Building the Kantorovich potential of six electrons on 11 sites of a square lattice

A finite lattice model has six electrons, at most one per site. The sites are A (0,0), B (1,0), C (2,0), D (0,1), E (2,1), F (3,1), G (0,2), H (1,2), J (2,2), K (3,2), L (1,3):

  A B C
  D   E F
  G H J K
    L

The Coulomb pair energy 60/r is rounded to w = 60, 42, 30, 27, 21, 20, 19, 17 at squared distances r² = 1, 2, 4, 5, 8, 9, 10, 13. The mean occupations are ρ = A 0.35, B 0.5, C 0.7, D 0.35, E 0.65, F 0.9, G 0.3, H 0.4, J 0.6, K 0.85, L 0.4. A plan is a mixture of configurations (lists of occupied sites) with these means, and V is the least mean repulsion of any plan. No quantum state with these occupations has less.

The pair energies are
   B  C  D  E  F  G  H  J  K  L
A 60 30 60 27 19 30 27 21 17 19
B    60 42 42 27 27 30 27 21 20
C       27 60 42 21 27 30 27 19
D          30 20 60 42 27 19 27
E             60 27 42 60 42 27
F                19 27 42 60 21
G                   60 30 20 42
H                      60 30 60
J                         60 42
K                            27

Given any potential u on the sites, call a configuration's repulsion minus its sum of u its net energy. If c is the lowest of the 462 net energies, averaging gives V ≥ c + Σ u_i ρ_i. Start from the potential of ρ less the one unit of charge nearest the site (its own first), rounded: u = A 122, B 161, C 174, D 137, E 223, F 191, G 128, H 177, J 205, K 179, L 128. The lowest are BDEFHK, BDEFKL, with c = 534 − 161 − 137 − 223 − 191 − 177 − 179 = −534, so V ≥ −534 + 1045.35 = 511.35.

If every lowest configuration has at most k electrons in a set S, but ρ(S) > k, raising u on S by δ gains δ(ρ(S) − k), until a fuller configuration ties. Each step scans many sets for an S with a large gain. It lists the configurations that are lowest, then one that ties with them soonest and its present net energy.
1. S = CEHJKL has ρ = 3.6 but gets 3 from BDEFHK, BDEFKL. ACEFHK has 4 there, at 537 − 122 − 174 − 223 − 191 − 177 − 179 = −529, so δ = 5. Now u = (122, 161, 179, 137, 228, 191, 128, 182, 210, 184, 133), c = −549, V ≥ 514.35.
2. S = BC has ρ = 1.2 but gets 1 from ACEFHK, ACEGJK, ACFHJK, BDEFHK, BDEFKL. BCFGJK has 2 there, at 513 − 161 − 179 − 191 − 128 − 210 − 184 = −540, so δ = 9. Now u = (122, 170, 188, 137, 228, 191, 128, 182, 210, 184, 133), c = −558, V ≥ 516.15.
3. S = EFGHJL has ρ = 3.25 but gets 3 from ACEFHK, ACEGJK, ACFHJK, BCFGJK, BDEFHK, BDEFKL. BDEFJL has 4 there, at 514 − 170 − 137 − 228 − 191 − 210 − 133 = −555, so δ = 3. Now u = (122, 170, 188, 137, 231, 194, 131, 185, 213, 184, 136), c = −567, V ≥ 516.9.
4. S = CDGHL has ρ = 2.15 but gets 2 from ACEFHK, ACEGJK, ACFHJK, BCFGJK, BDEFHK, BDEFJL, BDEFKL. ACEHKL has 3 there, at 481 − 122 − 188 − 231 − 185 − 184 − 136 = −565, so δ = 2. Now u = (122, 170, 190, 139, 231, 194, 133, 187, 213, 184, 138), c = −571, V ≥ 517.2.
5. S = EFGHJKL has ρ = 4.1 but gets at most 4 from ACEFHK, ACEGJK, ACEHKL, ACFHJK, BCDFJL, BCFGJK, BDEFHK, BDEFJL, BDEFKL, CDEFJL, CDEJKL. BEFGKL has 5 there, at 482 − 170 − 231 − 194 − 133 − 184 − 138 = −568, so δ = 3. Now u = (122, 170, 190, 139, 234, 197, 136, 190, 216, 187, 141), c = −583, V ≥ 517.5.

The lowest configurations can now be mixed into ρ, and such a plan attains the bound:
probability | configuration | repulsion | sum of u
0.2 | ACEFHK | 537 | 1120
0.2 | BCFGJK | 513 | 1096
0.15 | ACFHJK | 519 | 1102
0.1 | BDEFJL | 514 | 1097
0.1 | BEFGKL | 482 | 1065
0.1 | CDEJKL | 524 | 1107
0.05 | BDEFHK | 534 | 1117
0.05 | BDEFKL | 485 | 1068
0.05 | CDEFJL | 534 | 1117
Hence V = 0.2·537 + 0.2·513 + 0.15·519 + 0.1·514 + 0.1·482 + 0.1·524 + 0.05·534 + 0.05·485 + 0.05·534 = 517.5, which is 73.55 below the mean field, Σ_{i<j} w_ij ρ_i ρ_j ≈ 591.05. Relative to that 73.55, the gap was 8.4% initially, 4.3% after step 1, 0.82% after step 3 and 0.41% after step 4.

A state with this density exceeds V by its mean net energy above c. The next configurations are ACEJKL (1 above), CDEFHK (1 above), ACEFJL (2 above), BCFGJL (2 above), BEFGJL (2 above) and ACFGJK (3 above), which ties with five others. So any state with this density, quantum or classical, whose repulsion is at most 517.6 has at least 90% of its probability on the twelve lowest ones.